Ground-state energy of soft matter in 4 dimensions with the double-Gaussian potential exp(−2.5r²) − 0.25 exp(−7.5r²)

Identical classical particles lie in 4 dimensions at mean density 1, with the pair energy v(r) = exp(−2.5r²) − 0.25 exp(−7.5r²). They may coincide. Bound e₀, the infimum of the energy per particle e over all periodic configurations, with any cell and any number of particles in it.

Bounds are rounded outwards (lower ones down, upper ones up). Unless stated otherwise, gaps come from the printed bounds.

Poisson summation gives, for any smooth and rapidly falling radial h,
e = [ĥ(0) − h(0)]/2 + ½ Σ n (v − h)(r) + ½ Σ m ĥ(k),
where n is the mean number of partners at distance r, m ≥ 0 is the Bragg intensity at |k| > 0 (1 for each reciprocal vector of a lattice), and transforms use exp(−2πik·x). The first term is Cohn and Kumar's bound if h ≤ v and ĥ ≥ 0. Numerically v̂(0) = 1.535, and v̂ dips to −0.0028 at k = 1.34, so h = v isn't allowed.

The best trial crystal from a wider scan, and four of its rivals, with each pair on a site costing v(0) = 0.75. Both v and e use the unrounded r, and e covers all shells, with the tail bounded.
crystal | per site | first three r (n) on other sites | v(r) | e, at most
D₄ | 1 | 1.189 (24), 1.682 (24), 2.06 (96) | 0.0291, 0.000849, 2.48×10⁻⁵ | 0.36104
A₄* | 1 | 1.094 (10), 1.34 (20), 1.729 (20) | 0.0502, 0.0113, 0.000566 | 0.3705
A₄ | 1 | 1.156 (20), 1.636 (30), 2.003 (60) | 0.0353, 0.00125, 4.40×10⁻⁵ | 0.3731
D₄ | 2 | 1.414 (48), 2 (48), 2.449 (192) | 0.00674, 4.54×10⁻⁵, 3.06×10⁻⁷ | 0.538
A₄ | 2 | 1.375 (40), 1.945 (60), 2.382 (120) | 0.00884, 7.81×10⁻⁵, 6.90×10⁻⁷ | 0.555

A certificate of degree 3. With x = πr² and y = πk², the transform takes x, x², x³ times e⁻ˣ to 2 − y, 6 − 6y + y², 24 − 36y + 12y² − y³ times e⁻ʸ. So
h = (0.6218 + 0.1966x + 0.07203x² − 0.005083x³) e⁻ˣ has
ĥ = (1.325188 − 0.445792y + 0.011034y² + 0.005083y³) e⁻ʸ.
Interval arithmetic proves h ≤ v and ĥ ≥ 0. It's nearly tight at r = 1.23 (v = 0.02277, h = 0.02275) and k = 1.23 (ĥ = 1.2×10⁻⁵). With ĥ(0) = 1.32519 it gives e₀ ≥ 0.3516.

Higher degrees, verified in the same way, with the best of five widths. Gaps are relative to the upper bound. The shells (uncertified) are the first with a weight over 0.001 in the relaxed optimum, the cheapest n, m ≥ 0 that obey Poisson's formula to that degree. No configuration need have them.
degree | x/πr² | r (n) | k (m) | lower bound | gap | seconds (for that width)
3 | 1 | 1.227 (30.4) | 1.226 (30.4) | 0.35210 | 2.5% | 0.04
7 | 1 | 1.207 (26.9), 1.938 (101) | 1.206 (26.9), 1.938 (101) | 0.35730 | 1.0% | 0.06
15 | 1 | 1.204 (26.4), 1.893 (76.9), 2.325 (95.9) | 1.204 (26.4), 1.893 (76.9) | 0.35790 | 0.87% | 0.1
27 | 1 | 1.204 (26.4), 1.89 (75.8), 2.307 (89.4) | 1.204 (26.4), 1.89 (75.8) | 0.35792 | 0.86% | 0.2
41 | 1.5 | 1.204 (26.4), 1.89 (75.7), 2.307 (89.2) | 1.204 (26.4), 1.89 (75.7) | 0.35792 | 0.86% | 0.3
So 0.35792 ≤ e₀ ≤ 0.36104.

The gap, from unrounded values, shell by shell in the best trial state:
shell | n or m | share of gap
r = 1.189 | 24 | 3.6%
r = 1.682 | 24 | 36.1%
r = 2.06 | 96 | 6.5%
k = 1.189 | 24 | 5.2%
k = 1.682 | 24 | 40.9%
k = 2.06 | 96 | 6.9%
Farther shells supply 0.8%.

The last h also proves e₀ ≥ 0.661759ρ − 0.303839 at every density ρ.